First hole band in a continuum model of twisted bilayer MoS₂ at 1.5°, with a 2 meV bias

Take a moiré period of 12.1 nm and a mass of 0.55 mₑ, rounded so that a wave p = (h, j), in reciprocal vectors 60° apart, costs 25|p|² = 25(h² + hj + j²) meV. Summing over g = (1, 0), (−1, 1), (0, −1), and with illustrative couplings, one valley's holes see −42 Σ cos(g·r + 75°) + 1 in layer 1 and −42 Σ cos(g·r − 75°) − 1 in layer 2. Tunnelling out of layer 2 multiplies by −18 Σ exp(iq·r), over q = (−1/3, −1/3), (2/3, −1/3), (−1/3, 2/3). Bloch vector k has p = k + G + K in layer 1 and k + G − K in layer 2, with K = (1/3, 1/3). G is any reciprocal vector. With bands E₁(k) ≤ E₂(k) ≤ …, bound the first one's width W and the gap Δ = min E₂ − max E₁, and test whether the band is topological.

Bounds not marked as approximate are rounded outwards (lower ones down, upper ones up), scaled squared distances up and margins down. Percentages and bounds on W and Δ come from the printed numbers.

The potential is at least −90.1 and the tunnelling at most 54 in norm, so H ≥ 25|p|² − 144.1. Using that on the waves beyond a cutoff, in the Schur complement, gives a lower matrix to set against Ritz's. At Γ and ±K, combine each wave with its turns by 120°, which takes (1, 0) to (−1, 1), and by 240°, weighted by 1, ωᵐ and ω²ᵐ, with ω = exp(2πi/3). H conserves this rotation index m, and the waves with |p|² ≤ 1/3 give these small matrices:

k | m | layer: diagonal entry | size of coupling | lowest level ≤ | with more waves
Γ | 0 | 1: 25/3 + 1 − 42 cos 75° ≈ −1.54; 2: 25/3 − 1 − 42 cos 75° ≈ −3.54 | 36 | −38.55 | [−54.70, −54.69]
Γ | 1 | 1: 25/3 + 1 − 42 cos 195° ≈ 49.90; 2: 25/3 − 1 − 42 cos 195° ≈ 47.90 | 18 | 30.88 | [−30.85, −30.84]
Γ | 2 | 1: 25/3 + 1 − 42 cos 315° ≈ −20.37; 2: 25/3 − 1 − 42 cos 315° ≈ −22.37 | 18 | −39.39 | [−50.42, −50.41]
K | 0 | 1: 25/3 + 1 − 42 cos 75° ≈ −1.54; 2: −1 | 18√3 | −32.44 | [−56.48, −56.47]
K | 1 | 1: 25/3 + 1 − 42 cos 315° ≈ −20.365 | – | −20.36 | [−47.46, −47.45]
K | 2 | 1: 25/3 + 1 − 42 cos 195° ≈ 49.902 | – | 49.91 | [−29.86, −29.85]
−K | 0 | 1: 1; 2: 25/3 − 1 − 42 cos 75° ≈ −3.54 | 18√3 | −32.52 | [−56.11, −56.10]
−K | 1 | 2: 25/3 − 1 − 42 cos 315° ≈ −22.365 | – | −22.36 | [−49.32, −49.31]
−K | 2 | 2: 25/3 − 1 − 42 cos 195° ≈ 47.902 | – | 47.91 | [−29.91, −29.90]

In the whole zone |k| ≤ 1/√3, and one lower matrix serves for all levels below −46 if the omitted waves lie higher:

waves | omitted waves at least | upper − lower for E₁ and E₂ at the corners
24 | 25(√(13/3) − 1/√3)² − 144.1 ≈ −88 | no bound
42 | 25(√(19/3) − 1/√3)² − 144.1 ≈ −50 | no bound
72 | 25(√(31/3) − 1/√3)² − 144.1 ≈ 30 | up to about 0.11
108 | 25(√(49/3) − 1/√3)² − 144.1 ≈ 156 | up to about 0.0016

The rotations and a mirror with complex conjugation leave 1/6 of the zone, a triangle with corners Γ = (0, 0), K′ = (2/3, −1/3) and K = (1/3, 1/3) (K′ is equivalent to −K). Cut it into cells, and let μ ≤ E₁ be the lower matrix's least eigenvalue. For any point c, μ − 25|k − c|² is concave in k, so its least value at the corners bounds the whole cell. With rounded entries, four triangles give E₁ ≥ −57.75:

corners | μ there | c | 25 × squared distance to c | least difference
Γ, (1/3, −1/6), (1/6, 1/6) | −54.70, −55.69, −55.85 | (0.24, 0.01) | 1.51, 0.59, 0.47 | −56.32
(1/6, 1/6), (1/3, −1/6), K | −55.85, −55.69, −56.48 | (0.33, 0.11) | 0.52, 1.90, 1.27 | −57.75
(1/3, −1/6), (1/2, 0), K | −55.69, −56.19, −56.48 | (0.33, 0.11) | 1.90, 0.56, 1.27 | −57.75
(1/3, −1/6), K′, (1/2, 0) | −55.69, −56.11, −56.19 | (0.53, −0.16) | 1.01, 0.63, 0.55 | −56.74

From above, freeze each cell's lowest state at its centre. Its energy is convex in k, so the corners prove E₁ ≤ −53.72:

corners | frozen state's energy there
Γ, (1/3, −1/6), (1/6, 1/6) | −53.72, −54.85, −54.98
(1/6, 1/6), (1/3, −1/6), K | −55.63, −53.78, −55.24
(1/3, −1/6), (1/2, 0), K | −54.03, −56.02, −55.00
(1/3, −1/6), K′, (1/2, 0) | −55.15, −55.45, −55.44

E₂ is bounded from below like E₁, after adding to the lower matrix a large multiple of the projector on the centre's lowest state, which has rank one. Conversely, E₁ ≤ −56.47643 at K, E₁ ≥ −54.69383 at Γ and E₂ ≤ −50.41175 at Γ, so Δ ≤ 4.28208 and W ≥ 1.78260. The slack is the distance to that, as a share of it. Now bisect the worst cell repeatedly, each half keeping its parent's bound if that is better. Here the corner values and distances aren't rounded.

triangles, at most | min E₁ ≥ | max E₁ ≤ | min E₂ ≥ | W ≤ | slack | time
4 | −57.67 | −53.72 | −50.91 | 3.95 | 122% | 0.3 s
16 | −56.517 | −54.681 | −50.413 | 1.836 | 3.0% | 1.2 s
64 | −56.47671 | −54.69379 | −50.41280 | 1.78292 | 0.018% | 3.2 s

So 1.78260 ≤ W ≤ 1.78292 and 4.28099 ≤ Δ ≤ 4.28208 meV. The band is isolated, with Δ/W ≥ 2.4, and has m = 0, 0 and 0 at Γ, K and −K. Up to sign, their sum is the Chern number modulo 3, so that is a multiple of 3, perhaps zero.

As the bias (half of which is added to layer 1, and half taken from the last layer) varies from its 2 meV, these are the lowest state's m and the least margin by which it lies below the next:

bias | Γ | K | −K
0 | 0, by 4.4 | 0, by 7.8 | 0, by 7.8
5 | 0, by 3.4 | 0, by 10 | 0, by 5.2
15 | 2, by 0.28 | 0, by 9.4 | 0, by 0.58
40 | 2, by 8.3 | 0, by 13 | 1, by 8.0
80 | 2, by 16 | 0, by 20 | 1, by 16

So bands 1 and 2 touch at Γ between 5 and 15, and at −K between 15 and 40.